Bazley's bounds for two particles on a 3-sphere, with van der Waals repulsion

Two spin-½ fermions on the surface of a 3-sphere in ℝ⁴ have H = −½(∇₁² + ∇₂²) + V, with V = 20/r⁶ along the chord r, for unit radius. E is the lowest level of symmetry ³Pᵉ, whose states are functions of r times x₁y₂ − x₂y₁.

Bounds are rounded outwards (lower ones down, upper ones up). Gaps come from the printed numbers.

Write the state as f(r) times the free state with orbital momenta 1 and 1. On f, H = 3 + K + V, and means ⟨…⟩ have the weight r⁴(4 − r²)^(3/2) on [0, 2]. Here Krᵏ = ¼k(k + 8) rᵏ − k(k + 3) rᵏ⁻², so Kr² = −10 + 5r². ⟨Krᵏ⟩ = 0 gives ⟨r²⟩ = 2, ⟨r⁴⟩ = 14/3, ⟨r⁶⟩ = 12, ⟨r⁸⟩ = 33 and ⟨r¹⁰⟩ = 286/3.

K has eigenfunctions f₀ = 1 and f₁ = 1 − (1/2)r², at 0 and 5, and ⟨f₁²⟩ = ⟨1 − r² + (1/4)r⁴⟩ = 1 − 2 + 7/6 = 1/6. If P projects on the first n, Schwarz's inequality gives Bazley's V ≥ P(PV⁻¹P)⁻¹P. K plus this smaller operator is an n × n matrix with all other levels untouched, so its levels are lower bounds. V⁻¹ = r⁶/20 needs
⟨f₀|r⁶|f₀⟩ = ⟨r⁶⟩ = 12
⟨f₀|r⁶|f₁⟩ = ⟨r⁶ − (1/2)r⁸⟩ = 12 − 33/2 = −9/2
⟨f₁|r⁶|f₁⟩ = ⟨r⁶ − r⁸ + (1/4)r¹⁰⟩ = 12 − 33 + 143/6 = 17/6.
Normalized, V⁻¹ ≈ [[0.6000, −0.5511], [−0.5511, 0.8500]], which is inverted before rounding.
n = 1 gives the level 20/12 ≈ 1.667 < 5, so E − 3 ≥ 1.666.
For n = 2, inverting and adding K gives [[4.121, 2.672], [2.672, 7.909]], with lowest eigenvalue 6.015 − √(1.894² + 2.672²) ≈ 2.740 < 12, so E − 3 ≥ 2.739.

Against the weight's r⁴, ⟨r⁻⁶⟩ diverges, so first-order theory gives no upper bound. Here are the bounds on E − 3, with gaps relative to V's shift of this level, about 2.80.
n | lower | below the final upper bound
1 | 1.666 | 41%
2 | 2.739 | 2.2%
4 | 2.776 | 0.86%
8 | 2.79967 | 0.015%
16 | 2.8000783 | 4.4×10⁻⁵%
32 | 2.8000795354 | 1.1×10⁻⁷%
Inner projections and Rayleigh–Ritz on 24 powers of r, odd ones included and the trial ones starting at r (0.26 s), give 2.8000795350 ≤ E − 3 ≤ 2.8000795384. Altogether 5.8000795354 ≤ E ≤ 5.8000795384.